Kerr modes with pair creation on a graph of five sites and six bonds

The a are boson annihilation operators, with no limit on the numbers n = a†a. Enclose the lowest eigenvalue E₀ of
  (a) H = −8a₁†a₁ − 8a₂†a₂ − 8a₃†a₃ − 8a₄†a₄ + a₁†²a₁² + a₂†²a₂² + a₃†²a₃² + a₄†²a₄² + a₅†²a₅² − (6a₃ + 3a₅ + 4a₁a₂ + 3a₁a₃ + 3a₂a₃ + 4a₂a₄ + 3a₃a₄ + a₃a₅ + h.c.)
  (b) H = a₁†a₁ + 4a₂†a₂ + 4a₃†a₃ + a₄†a₄ + a₅†a₅ + a₁†²a₁² + a₂†²a₂² + a₃†²a₃² + a₄†²a₄² + a₅†²a₅² − (4a₁ + 4a₂ + 12a₃ + 4a₄ + 12a₅ + 2a₁a₂ + a₁a₃ + 2a₂a₃ + 2a₂a₄ + a₃a₄ + a₃a₅ + h.c.)
  (c) H = −4a₁†a₁ − 4a₂†a₂ + 2a₃†a₃ + 2a₄†a₄ − 4a₅†a₅ + 3a₁†²a₁² + 3a₂†²a₂² + a₃†²a₃² + a₄†²a₄² + a₅†²a₅² − (8a₁ + 12a₂ + 8a₃ + 8a₄ + 6a₁a₂ + 3a₁a₃ + 3a₂a₃ + 6a₂a₄ + 3a₃a₄ + 6a₃a₅ + h.c.)

Bounds are rounded outwards (lower ones down, upper ones up). Percentages come from the rounded numbers as printed.

(a) With |A|² = A†A, put each term that changes the n's into a square:
  4|a₁ − a₂†|² = 4 + 4a₁†a₁ + 4a₂†a₂ − (4a₁a₂ + h.c.)
  3|a₁ − a₃†|² = 3 + 3a₁†a₁ + 3a₃†a₃ − (3a₁a₃ + h.c.)
  3|a₂ − a₃†|² = 3 + 3a₂†a₂ + 3a₃†a₃ − (3a₂a₃ + h.c.)
  4|a₂ − a₄†|² = 4 + 4a₂†a₂ + 4a₄†a₄ − (4a₂a₄ + h.c.)
  3|a₃ − a₄†|² = 3 + 3a₃†a₃ + 3a₄†a₄ − (3a₃a₄ + h.c.)
  (1/2)|a₃ − 2a₅†|² = 2 + (1/2)a₃†a₃ + 2a₅†a₅ − (a₃a₅ + h.c.)
  2|−3 + a₃|² = 18 + 2a₃†a₃ − (6a₃ + h.c.)
  (1/2)|−3 + 2a₅|² = 9/2 + 2a₅†a₅ − (3a₅ + h.c.)
Since a†²a² = n(n − 1), what is left is −83/2 and a function of each whole number n:
  n₁(n₁ − 1) − 15n₁ ≥ −64, at n₁ = 8
  n₂(n₂ − 1) − 19n₂ ≥ −100, at n₂ = 10
  n₃(n₃ − 1) − (39/2)n₃ ≥ −105, at n₃ = 10
  n₄(n₄ − 1) − 15n₄ ≥ −64, at n₄ = 8
  n₅(n₅ − 1) − 4n₅ ≥ −6, at n₅ = 2
The squares are nonnegative, so adding all this gives E₀ ≥ −761/2 = −380.5.

For an upper bound, take coherent states with α = (3, 3, 3, 3, 1.5), which replace each a and a† by its α. Then ⟨H⟩ = −8·9 − 8·9 − 8·9 − 8·9 + 81 + 81 + 81 + 81 + 5.0625 − 12·3 − 6·1.5 − 8·9 − 6·9 − 6·9 − 8·9 − 6·9 − 2·4.5 = −318.9375.

Hence −380.5 ≤ E₀ ≤ −318.9375, a gap of 19% of the trial energy's depth below the vacuum (at 0).

(b) Take
  2|a₁ − a₂†|² = 2 + 2a₁†a₁ + 2a₂†a₂ − (2a₁a₂ + h.c.)
  (1/6)|3a₁ − 2a₃†|² = 2/3 + (3/2)a₁†a₁ + (2/3)a₃†a₃ − (a₁a₃ + h.c.)
  (1/6)|4a₂ − 3a₃†|² = 3/2 + (8/3)a₂†a₂ + (3/2)a₃†a₃ − (2a₂a₃ + h.c.)
  2|a₂ − a₄†|² = 2 + 2a₂†a₂ + 2a₄†a₄ − (2a₂a₄ + h.c.)
  |a₃ − a₄†|² = 1 + a₃†a₃ + a₄†a₄ − (a₃a₄ + h.c.)
  |a₃ − a₅†|² = 1 + a₃†a₃ + a₅†a₅ − (a₃a₅ + h.c.)
  2|−2 + a₁|² = 8 + 2a₁†a₁ − (4a₁ + h.c.)
  2|−2 + a₂|² = 8 + 2a₂†a₂ − (4a₂ + h.c.)
  6|−2 + a₃|² = 24 + 6a₃†a₃ − (12a₃ + h.c.)
  2|−2 + a₄|² = 8 + 2a₄†a₄ − (4a₄ + h.c.)
  6|−2 + a₅|² = 24 + 6a₅†a₅ − (12a₅ + h.c.)
What is left is −481/6 and
  n₁(n₁ − 1) − (9/2)n₁ ≥ −15/2, at n₁ = 3
  n₂(n₂ − 1) − (14/3)n₂ ≥ −8, at n₂ = 3
  n₃(n₃ − 1) − (37/6)n₃ ≥ −38/3, at n₃ = 4
  n₄(n₄ − 1) − 4n₄ ≥ −6, at n₄ = 2
  n₅(n₅ − 1) − 6n₅ ≥ −12, at n₅ = 3
So E₀ ≥ −379/3 ≥ −126.3334.

For an upper bound, take coherent states with α = (1.5, 1.5, 2, 1.5, 2). Then ⟨H⟩ = 2.25 + 4·2.25 + 4·4 + 2.25 + 4 + 5.0625 + 5.0625 + 16 + 5.0625 + 16 − 8·1.5 − 8·1.5 − 24·2 − 8·1.5 − 24·2 − 4·2.25 − 2·3 − 4·3 − 4·2.25 − 2·3 − 2·4 = −101.3125.

Hence −126.3334 ≤ E₀ ≤ −101.3125, a gap of 25% of the trial energy's depth below the vacuum (at 0).

(c) Take
  (1/2)|4a₁ − 3a₂†|² = 9/2 + 8a₁†a₁ + (9/2)a₂†a₂ − (6a₁a₂ + h.c.)
  (1/2)|3a₁ − 2a₃†|² = 2 + (9/2)a₁†a₁ + 2a₃†a₃ − (3a₁a₃ + h.c.)
  (1/4)|4a₂ − 3a₃†|² = 9/4 + 4a₂†a₂ + (9/4)a₃†a₃ − (3a₂a₃ + h.c.)
  6|a₂ − a₄†|² = 6 + 6a₂†a₂ + 6a₄†a₄ − (6a₂a₄ + h.c.)
  3|a₃ − a₄†|² = 3 + 3a₃†a₃ + 3a₄†a₄ − (3a₃a₄ + h.c.)
  6|a₃ − a₅†|² = 6 + 6a₃†a₃ + 6a₅†a₅ − (6a₃a₅ + h.c.)
  4|−2 + a₁|² = 16 + 4a₁†a₁ − (8a₁ + h.c.)
  6|−2 + a₂|² = 24 + 6a₂†a₂ − (12a₂ + h.c.)
  (8/3)|−3 + a₃|² = 24 + (8/3)a₃†a₃ − (8a₃ + h.c.)
  (4/5)|−5 + 2a₄|² = 20 + (16/5)a₄†a₄ − (8a₄ + h.c.)
What is left is −431/4 and
  3n₁(n₁ − 1) − (41/2)n₁ ≥ −46, at n₁ = 4
  3n₂(n₂ − 1) − (49/2)n₂ ≥ −125/2, at n₂ = 5
  n₃(n₃ − 1) − (167/12)n₃ ≥ −665/12, at n₃ = 7
  n₄(n₄ − 1) − (51/5)n₄ ≥ −156/5, at n₄ = 6
  n₅(n₅ − 1) − 10n₅ ≥ −30, at n₅ = 5
So E₀ ≥ −4993/15 ≥ −332.8667.

For an upper bound, take coherent states with α = (1.8, 2, 2.6, 2.2, 2.4). Then ⟨H⟩ = −4·3.24 − 4·4 + 2·6.76 + 2·4.84 − 4·5.76 + 3·10.4976 + 3·16 + 45.6976 + 23.4256 + 33.1776 − 16·1.8 − 24·2 − 16·2.6 − 16·2.2 − 12·3.6 − 6·4.68 − 6·5.2 − 12·4.4 − 6·5.72 − 12·6.24 = −265.0864.

Hence −332.8667 ≤ E₀ ≤ −265.0864, a gap of 26% of the trial energy's depth below the vacuum (at 0).